Barta bounds for the 1sσ level of SiF²²⁺ at R = 0.15

An electron in ℝ³ has H = −½Δ − 14/r_A − 9/r_B in atomic units, with A and B fixed 0.15 apart. With ξ = (r_A+r_B)/0.15 and η = (r_B−r_A)/0.15, 1sσ is f(ξ)g(η), where f has no node and g has no node. We enclose its energy E without any integral.

Bounds are rounded outwards (lower ones down, upper ones up). Gaps come from the printed bounds.

The atomic ψ = exp(−14r_A) has Hψ/ψ = −98 − 9/r_B, which has no floor. With both cusps, exp(−14r_A − 9r_B) has Hψ/ψ = −277/2 − 126cos θ, where AB subtends θ at the electron, so −529/2 ≤ E ≤ −25/2.

For E = −(800/9)p², 2r_Ar_B(H−E) acts on fg as the sum of
X = −(ξ²−1)∂² − 2ξ∂ + p²(ξ²−1) − 3.45ξ and Y = −(1−η²)∂² + 2η∂ + p²(1−η²) − 0.75η.
X's lowest eigenvalue α and Y's lowest β grow with p and cancel at 1sσ, so α + β ≥ 0 at some p proves E ≥ −(800/9)p². By Barta's inequality they lie within the ranges of Xf/f and Yg/g for positive trial functions.

From below, take p = 1.36, t = (ξ−1)/(ξ+1) in [0,1), and f = (ξ+1)^(0.27) e^(−1.36ξ)h(t). Then Xf/f has the term (2.72×1.27 − 3.45)ξ ≥ 0.0044, and the rest is −1.0044 − 0.0729t − [t(1−t)²h″ + (1 − 6.9t + 0.46t²)h′]/h. Put h = exp(∫v dt) with v = 0.01. That makes the rest
−1.0144 − 0.004t − 0.0044t² − 0.0001t³,
which runs from −1.0144 at t = 0 to −1.0229 at 1. Adding the ξ term's 0.0044, α ≥ −1.019.
Put g = exp(∫v dη) with v = 0.49 + 0.56η − 0.15η². Then Yg/g = 1.8496 − 0.75η − 1.8496η² − (1−η²)(0.8001 + 0.2488η + 0.1666η² − 0.168η³ + 0.0225η⁴) + 2η(0.49 + 0.56η − 0.15η²)
= 1.0495 − 0.0188η − 0.0961η² + 0.1168η³ + 0.1441η⁴ − 0.168η⁵ + 0.0225η⁶,
whose turning and end values are 1.1900 at η = −1, 1.0335 at −0.57, 1.0503 at −0.09, 1.0348 at 0.52 and 1.0500 at 1. So β ≥ 1.033, α + β ≥ 0.014, and E ≥ −(800/9)(1.36)² ≥ −164.5. Here and below, coefficients are shown rounded, but each step and value uses the exact ones.

From above, take p = 1.349, and f = (ξ+1)^(0.278) e^(−1.349ξ)h(t). Then Xf/f has the term (2.698×1.278 − 3.45)ξ ≤ −0.001956, and the rest is −1.0280 − 0.0773t − [t(1−t)²h″ + (1 − 6.84t + 0.444t²)h′]/h. Put h = exp(∫v dt) with v = 0.012. That makes the rest
−1.0400 + 0.0047t − 0.0050t² − 0.0001t³,
whose turning and end values are −1.0400 at t = 0, −1.0390 at 0.45 and −1.0406 at 1. Adding the ξ term's −0.001956, α ≤ −1.040.
Put g = exp(∫v dη) with v = 0.514 + 0.519η − 0.139η². Then Yg/g = 1.8198 − 0.75η − 1.8198η² − (1−η²)(0.7832 + 0.2555η + 0.1265η² − 0.1443η³ + 0.0193η⁴) + 2η(0.514 + 0.519η − 0.139η²)
= 1.0366 + 0.0225η − 0.1251η² + 0.1218η³ + 0.1071η⁴ − 0.1443η⁵ + 0.0193η⁶,
whose turning and end values are 1.0380 at η = −1, 0.9694 at −0.73, 1.0377 at 0.11, 1.0343 at 0.49, 1.0397 at 0.90 and 1.0380 at 1. So β ≤ 1.040, α + β ≤ 0, and E ≤ −(800/9)(1.349)² ≤ −161.76.

At p = 1.36, α's floor −1.019 becomes −1.08 without the coefficient 0.01. At p = 1.36, β's floor 1.033 becomes 0.07 without the coefficient 0.49, −0.07 without the coefficient 0.56 and 0.89 without the coefficient −0.15. Without (ξ+1)^(0.27), Xf/f would fall like −0.73ξ and give no bound.

Tuning p and the polynomials in the two exponents, of the listed degrees in t and η, gives these bounds on E. It starts from a fit to the finite-difference results below. The slack is how far the floors lie under α and β at the true p.
degrees | lower | upper | gap/(−E) | slack under α, β | time
0, 0 | −369 | −125 | 150% | 0.06, 2 | 3 ms
0, 1 | −265 | −149 | 71% | 0.06, 1 | 30 ms
1, 2 | −169 | −157 | 7.4% | 0.0006, 0.1 | 60 ms
1, 3 | −163.0 | −161.9 | 0.68% | 0.0006, 0.009 | 60 ms
2, 4 | −162.88 | −162.06 | 0.50% | 1×10⁻⁵, 0.008 | 70 ms
3, 6 | −162.498 | −162.459 | 0.024% | <10⁻⁶, 0.0004 | 60 ms
4, 8 | −162.47772 | −162.47672 | 0.00062% | <10⁻⁶, 9×10⁻⁶ | 90 ms

Finite differences, uncertified, give E ≈ −162.477 and α = −β ≈ −1.033. At degree 3, the best Yg/g touches its floor at −0.56 (weight 0.30), 0.59 (weight 0.56) and 1.00 (weight 0.14), the weights being the Lagrange multipliers of the search for the highest floor. As a distribution these have ⟨η⟩ = 0.30 and ⟨η²⟩ = 0.43, against the true 0.33 and 0.42.